Replacing the long-range repulsion in an 11-dot piece of the triangular lattice by a short-range lower bound

The dots, with one orbital each, lie on a triangular grid:

   1   2       3   4
 5   6   7   8   9  10
          11

The 17 nearest-neighbour bonds are 1–2, 3–4, 5–6–7–8–9–10, 1–5, 1–6, 2–6, 2–7, 3–8, 3–9, 4–9, 4–10, 7–11 and 8–11. The Hamiltonian is H = −t Σ hᵢⱼ + U Σ nᵢ↑nᵢ↓ + Σ Vᵢⱼnᵢnⱼ, where hᵢⱼ = Σσ (c†ᵢσ cⱼσ + h.c.) hops along a bond. Here t = 1 and U = 8, so energies are in units of t. The last sum has each pair of dots once. At r spacings apart, Vᵢⱼ is 3/r rounded to 0.01.

E₀ is the lowest energy of this finite extended Hubbard model with three electrons. How much of the repulsion can a short-range model keep, while staying below it as an operator?

Bounds are rounded outwards (lower ones down, upper ones up), and the uniform repulsion W is rounded down. Errors come from the printed numbers.

Up to one-body terms the repulsion is ½Σᵢⱼ Vᵢⱼnᵢnⱼ, with Vᵢᵢ = U. Its rows for inequivalent dots are:
dot 1: 8.00, 3.00, 1.00, 0.75, 3.00, 3.00, 1.73, 1.13, 0.83, 0.65, 1.13
dot 2: 3.00, 8.00, 1.50, 1.00, 1.73, 3.00, 3.00, 1.73, 1.13, 0.83, 1.50
dot 5: 3.00, 1.73, 0.83, 0.65, 8.00, 3.00, 1.50, 1.00, 0.75, 0.60, 1.13
dot 6: 3.00, 3.00, 1.13, 0.83, 3.00, 8.00, 3.00, 1.50, 1.00, 0.75, 1.73
dot 7: 1.73, 3.00, 1.73, 1.13, 1.50, 3.00, 8.00, 3.00, 1.50, 1.00, 3.00
dot 11: 1.13, 1.50, 1.50, 1.13, 1.13, 1.73, 3.00, 3.00, 1.73, 1.13, 8.00

Put xᵢ = nᵢ − ρᵢ, with ρ = (0.34, 0.21, 0.21, 0.34, 0.27, 0.32, 0.27, 0.27, 0.32, 0.27, 0.18) rounded from the symmetry-averaged density of H's numerical ground state and adjusted so that Σxᵢ = 0; all eigenvalues below are on such neutral vectors. If V − W is positive semidefinite on them, dropping ½x·(V − W)x can only lower the energy. This is Onsager's argument, and it leaves the repulsion W and a one-body potential. The simpler model's ground state, tried in the full H, also gives an upper bound. A uniform on-site W can be as large as V's least eigenvalue, 3.914, whose charge pattern is (0.21, −0.23, 0.23, −0.21, 0.03, −0.31, 0.56, −0.56, 0.31, −0.03, 0.00). With W = 3.91, the dropped term's mean in H's numerical ground state is spread over V's eigenvectors as follows.

eigenvalue v | ⟨x²⟩ along it | ½(v − 3.91)⟨x²⟩
3.914 | 0.2829 | 0.001
4.230 | 0.2599 | 0.042
4.273 | 0.2676 | 0.049
4.449 | 0.2757 | 0.074
5.082 | 0.2690 | 0.158
5.294 | 0.2834 | 0.196
6.321 | 0.2162 | 0.261
6.493 | 0.2032 | 0.262
8.986 | 0.1217 | 0.309
13.348 | 0.0578 | 0.273

A small semidefinite program then chooses, for each of three ranges, a W that is positive semidefinite on neutral vectors and makes that mean nearly least, and V − W ⪰ 0 is checked exactly after rounding. The table has one entry of each symmetry class where some W isn't 0.

dot or pair | V | W on-site | W up to one bond | W up to two bonds
1 | 8.00 | 4.39 | 6.25 | 7.24
2 | 8.00 | 3.91 | 5.52 | 6.49
5 | 8.00 | 4.51 | 6.56 | 7.37
6 | 8.00 | 4.25 | 5.35 | 6.99
7 | 8.00 | 3.62 | 5.68 | 6.42
11 | 8.00 | 5.23 | 6.07 | 6.26
1–2 | 3.00 | 0 | 1.05 | 2.00
1–5 | 3.00 | 0 | 1.48 | 2.36
1–6 | 3.00 | 0 | 0.95 | 2.17
2–6 | 3.00 | 0 | 0.61 | 1.87
2–7 | 3.00 | 0 | 0.73 | 1.50
5–6 | 3.00 | 0 | 1.08 | 2.25
6–7 | 3.00 | 0 | 0.81 | 1.74
7–8 | 3.00 | 0 | 1.07 | 1.43
7–11 | 3.00 | 0 | 1.27 | 1.46
1–7 | 1.73 | 0 | 0 | 0.60
2–5 | 1.73 | 0 | 0 | 0.90
2–8 | 1.73 | 0 | 0 | 0.23
2–11 | 1.50 | 0 | 0 | 0.12
5–7 | 1.50 | 0 | 0 | 0.49
6–8 | 1.50 | 0 | 0 | 0.24
6–11 | 1.73 | 0 | 0 | 0.42

Each interacting model's energy is certified by Cholesky factorization in every spin sector, in about 0.04 s. The best determinant found gives −3.881, which is 0.266 above the last row's upper bound. Errors are measured from that bound, as shares of this correlation energy.

W | largest eigenvalue of V − W | dropped term's mean in H's state | Σ⟨nᵢ↑nᵢ↓⟩ in the simpler model | E₀ ≥ | E₀ ≤ | lower bound's error
none (Hartree) | 13.35 | 5.998 | 0.18 | −10.619 | −3.354 | 2433%
uniform on-site | 9.44 | 1.625 | 0.07 | −5.923 | −3.957 | 668%
on-site | 9.09 | 1.272 | 0.07 | −5.580 | −3.959 | 539%
up to one bond | 4.70 | 0.327 | 0.05 | −4.488 | −4.133 | 128%
up to two bonds | 0.58 | 0.093 | 0.04 | −4.243 | −4.146 | 36%
all of V | 0.00 | 0.000 | 0.04 | −4.148 | −4.147 | –

Cutting V off in the fluctuations x, while keeping the one-body potential, isn't safe. Taking U alone or U and the bonds' Vᵢⱼ as W leaves least eigenvalues of −4.09 and −4.14 in V − W, and gives energies of about −1.314 and −3.892, both above E₀.